Ground state of 8 particles with the logarithmic repulsion −ln r in a 2D harmonic trap

8 identical classical particles move in 2 dimensions, each with the energy U = ρ²/2 at distance ρ from the centre. Each of the 28 pairs adds v = −ln r, with r the straight-line distance. Enclose the lowest energy E₀ over all configurations.

Bounds, including the cost of any other n, are rounded outwards (lower ones down, upper ones up). Gaps come from the printed bounds.

The tangent in r² at r = 2.83 gives v ≥ −0.54028 − 0.062431r² (rounded outwards). As Σ_pairs r² ≤ 8 Σρ², each particle is left with U − 0.499448ρ² ≥ 0, and E₀ ≥ −15.13. A regular 8-gon at ρ = 1.87 has the distances 1.431, 2.645, 3.455, 3.74. Unrounded, they give v = −0.3585, −0.9725, −1.240, −1.319, with U = 1.74845, so E₀ ≤ −11.856.

The best of 600 numerical descents (7 mirror lines), with its particles grouped by ρ, and with distances and energies from the unrounded positions:
particles | ρ | azimuths φ (°) | nearest r | ΣU | Σv within
1 | 0 | – | 2 | 0 | 0
7 | 2 | 0 51 103 154 206 257 309 | 1.736 | 14.000000 | −21.366776
Pairs between rows add −4.852030. The total, verified and rounded up, gives E₀ ≤ −12.21880.

Let K(x, x′) = Σ_m K_m(ρ, ρ′) cos m(φ − φ′). If each K_m is a positive semidefinite form in a few functions of ρ, then Σ_ij K, with i = j included, is a sum of squares. Subtracting it and sharing the one-body terms among the pairs gives E₀ ≥ 28 min [v − 2K(x, x′) + W(x) + W(x′)] with W = [U − K(x, x)]/7. With functions adapted to the trial configuration above, a semidefinite program picks K at sampled positions, and the minimum is then bounded rigorously on small cells, and far out by the growth of U. Its dual, the relaxed optimum, is a pair distribution that no configuration need have. The table gives its (uncertified) particle count and mean ρ in zones cut midway between the rows above. Gaps are relative to 8a|v′(a)| = 8.00, with a = 1.74 the median nearest distance.
functions for m = 0, 1, … | relaxed optimum | lower bound | gap | seconds
2 1 1 | 0.26 at 0.22, 7.74 at 1.84 | −13.128 | 11% | 3.5
3 2 1 1 | 1.11 at 0.49, 6.89 at 2 | −12.436 | 2.7% | 3.6
4 3 2 2 1 1 1 | 1 at ≈0, 7 at 2 | −12.21942 | 0.0078% | 4.7

A harmonic costs nothing on a thin ring where its own sum vanishes. On the trial's largest row, the unrounded angles give Σ_ij cos m(φ − φ′) = 0 for m = 1 to 6. Most of the best kernel's gap of 0.00062 is lost in passing from sampled positions to whole cells.

The number n of particles with ρ < 1 is 1 in the trial and 1 in the best kernel's relaxed optimum. Once n is fixed, pairs with two, one or no particles there can have separate minima. For n = 1 a new kernel gives 7 × (−0.43645541) + 21 × (−0.43639071) ≥ −12.21940. One more kernel is made for n = 0 and one for n = 2 to 8 together (13 s in all), and each n takes the best bound from any kernel, the earlier ones included:
n | E, at least
0 | −12.13066
1 | −12.21940
2 | −12.15655
3 | −12.05752
4 to 8 | −11.96531
Every ground state thus has n = 1, and any other n costs at least 0.062 more. In all, −12.21940 ≤ E₀ ≤ −12.21880, a gap of 0.0075% against the tangent's 36%.